Masses 1, 2 and 5 with charges 1, 1 and 2 in a 3D trap, at coupling 0.2

In the 3D continuum (ħ = 1), with no exchange symmetry imposed,
H = p₁²/2 + p₂²/4 + p₃²/10 + r₁²/2 + r₂²/2 + r₃² + 0.2/r₁₂ + 0.4/r₁₃ + 0.4/r₂₃.
Bound the lowest energy E.

Final and intermediate bounds are rounded outwards (lower ones down, upper ones up), with their coefficients rounded in the safe direction. Gaps come from the printed bounds.

1. No repulsion. Dropping the positive repulsion leaves independent oscillators, so E ≥ (3/2)(1 + √2/2 + √10/5) ≥ 3.509.

2. Tangents. By convexity in r², g/r ≥ 3g/(2d) − gr²/(2d³):
d = 1.7: 0.2/r₁₂ ≥ 0.1764 − 0.041r₁₂²/2
d = 1.5: 0.4/r₁₃ ≥ 0.4 − 0.119r₁₃²/2
d = 1.3: 0.4/r₂₃ ≥ 0.4615 − 0.183r₂₃²/2
The potential is then at least 1.0379 + Σ Kᵢⱼrᵢ·rⱼ/2, with K = [0.84, 0.041, 0.119; 0.041, 0.776, 0.183; 0.119, 0.183, 1.698].

3. A sum of squares. For symmetric B and the mass matrix M, Σ ‖(∇ⱼ + (Br)ⱼ)ψ‖²/(2mⱼ) ≥ 0 says that the kinetic energy plus r·BM⁻¹Br/2 is at least (3/2)Σ Bᵢᵢ/mᵢ. B = [0.91, 0.03, 0.08; 0.03, 1.23, 0.15; 0.08, 0.15, 2.89] leaves
K − BM⁻¹B = [0.01017, −0.00715, −0.00229; −0.00715, 0.01415, 0.00165; −0.00229, 0.00165, 0.00993],
which is diagonally dominant, hence nonnegative. Dropping it, E ≥ 1.0379 + (3/2)(0.91 + 1.23/2 + 2.89/5) ≥ 4.192.

4. A Gaussian trial state. In exp(−r·Cr/20), ⟨pᵢ²⟩ = 0.15Cᵢᵢ, and each Cartesian component has the covariance 5C⁻¹. A component of rᵢⱼ has the variance σ² = 5(C⁻¹ᵢᵢ + C⁻¹ⱼⱼ − 2C⁻¹ᵢⱼ), and ⟨1/rᵢⱼ⟩ = √(2/π)/σ. Take C = [9, 0, 1; 0, 12, 2; 1, 2, 28], whose leading minors are 9, 108, 2976, with C⁻¹ = [332, 2, −12; 2, 251, −18; −12, −18, 108]/2976.
Kinetic energy: 0.075(9 + 12/2 + 28/5) = 1.545
Trap: (15/2)(332 + 251 + 2·108)/2976 ≤ 2.0137
Repulsion: √(1190.4/π)·(0.2/√579 + 0.4/√464 + 0.4/√395) ≤ 0.9151
So E ≤ 1.545 + 2.0137 + 0.9151 ≤ 4.474.

Result: 4.192 ≤ E ≤ 4.474. The gap is 29.2% of the trial energy's rise above step 1, 0.965.

Second case. With no exchange symmetry imposed,
H = p₁²/2 + p₂²/4 + p₃²/10 + r₁²/2 + r₂²/2 + r₃² + 0.5/r₁₂ + 1/r₁₃ + 1/r₂₃.

1. No repulsion. As in the last case.

2. Tangents. By convexity in r², g/r ≥ 3g/(2d) − gr²/(2d³):
d = 2: 0.5/r₁₂ ≥ 0.375 − 0.063r₁₂²/2
d = 1.6: 1/r₁₃ ≥ 0.9375 − 0.245r₁₃²/2
d = 1.5: 1/r₂₃ ≥ 1 − 0.297r₂₃²/2
The potential is then at least 2.3125 + Σ Kᵢⱼrᵢ·rⱼ/2, with K = [0.692, 0.063, 0.245; 0.063, 0.64, 0.297; 0.245, 0.297, 1.458].

3. A sum of squares. B = [0.82, 0.04, 0.18; 0.04, 1.11, 0.27; 0.18, 0.27, 2.63] leaves
K − BM⁻¹B = [0.01232, −0.00172, −0.00268; −0.00172, 0.00777, −0.00207; −0.00268, −0.00207, 0.00577],
which is diagonally dominant, hence nonnegative. Dropping it, E ≥ 2.3125 + (3/2)(0.82 + 1.11/2 + 2.63/5) = 5.164.

4. A Gaussian trial state. Take C = [8, 1, 2; 1, 10, 3; 2, 3, 25], whose leading minors are 8, 79, 1875, with C⁻¹ = [241, −19, −17; −19, 196, −22; −17, −22, 79]/1875.
Kinetic energy: 0.075(8 + 10/2 + 25/5) = 1.35
Trap: (15/2)(241 + 196 + 2·79)/1875 = 2.38
Repulsion: √(750/π)·(0.5/√475 + 1/√354 + 1/√319) ≤ 2.0408
So E ≤ 1.35 + 2.38 + 2.0408 ≤ 5.771.

Result: 5.164 ≤ E ≤ 5.771. The gap is 26.8% of the trial energy's rise above step 1, 2.262.

Third case. With no exchange symmetry imposed,
H = p₁²/2 + p₂²/4 + p₃²/10 + r₁²/2 + r₂²/2 + r₃² + 1/r₁₂ + 2/r₁₃ + 2/r₂₃.

1. No repulsion. As in the last case.

2. Tangents. By convexity in r², g/r ≥ 3g/(2d) − gr²/(2d³):
d = 2: 1/r₁₂ ≥ 0.75 − 0.125r₁₂²/2
d = 1.8: 2/r₁₃ ≥ 1.6666 − 0.343r₁₃²/2
d = 1.7: 2/r₂₃ ≥ 1.7647 − 0.408r₂₃²/2
The potential is then at least 4.1813 + Σ Kᵢⱼrᵢ·rⱼ/2, with K = [0.532, 0.125, 0.343; 0.125, 0.467, 0.408; 0.343, 0.408, 1.249].

3. A sum of squares. B = [0.71, 0.09, 0.28; 0.09, 0.91, 0.42; 0.28, 0.42, 2.31] leaves
K − BM⁻¹B = [0.00817, −0.00337, −0.00406; −0.00337, 0.00957, −0.00234; −0.00406, −0.00234, 0.01518],
which is diagonally dominant, hence nonnegative. Dropping it, E ≥ 4.1813 + (3/2)(0.71 + 0.91/2 + 2.31/5) ≥ 6.621.

4. A Gaussian trial state. Take C = [7, 1, 3; 1, 9, 4; 3, 4, 22], whose leading minors are 7, 62, 1195, with C⁻¹ = [182, −10, −23; −10, 145, −25; −23, −25, 62]/1195.
Kinetic energy: 0.075(7 + 9/2 + 22/5) = 1.1925
Trap: (15/2)(182 + 145 + 2·62)/1195 ≤ 2.8306
Repulsion: √(478/π)·(1/√347 + 2/√290 + 2/√257) ≤ 3.6498
So E ≤ 1.1925 + 2.8306 + 3.6498 ≤ 7.673.

Result: 6.621 ≤ E ≤ 7.673. The gap is 25.3% of the trial energy's rise above step 1, 4.164.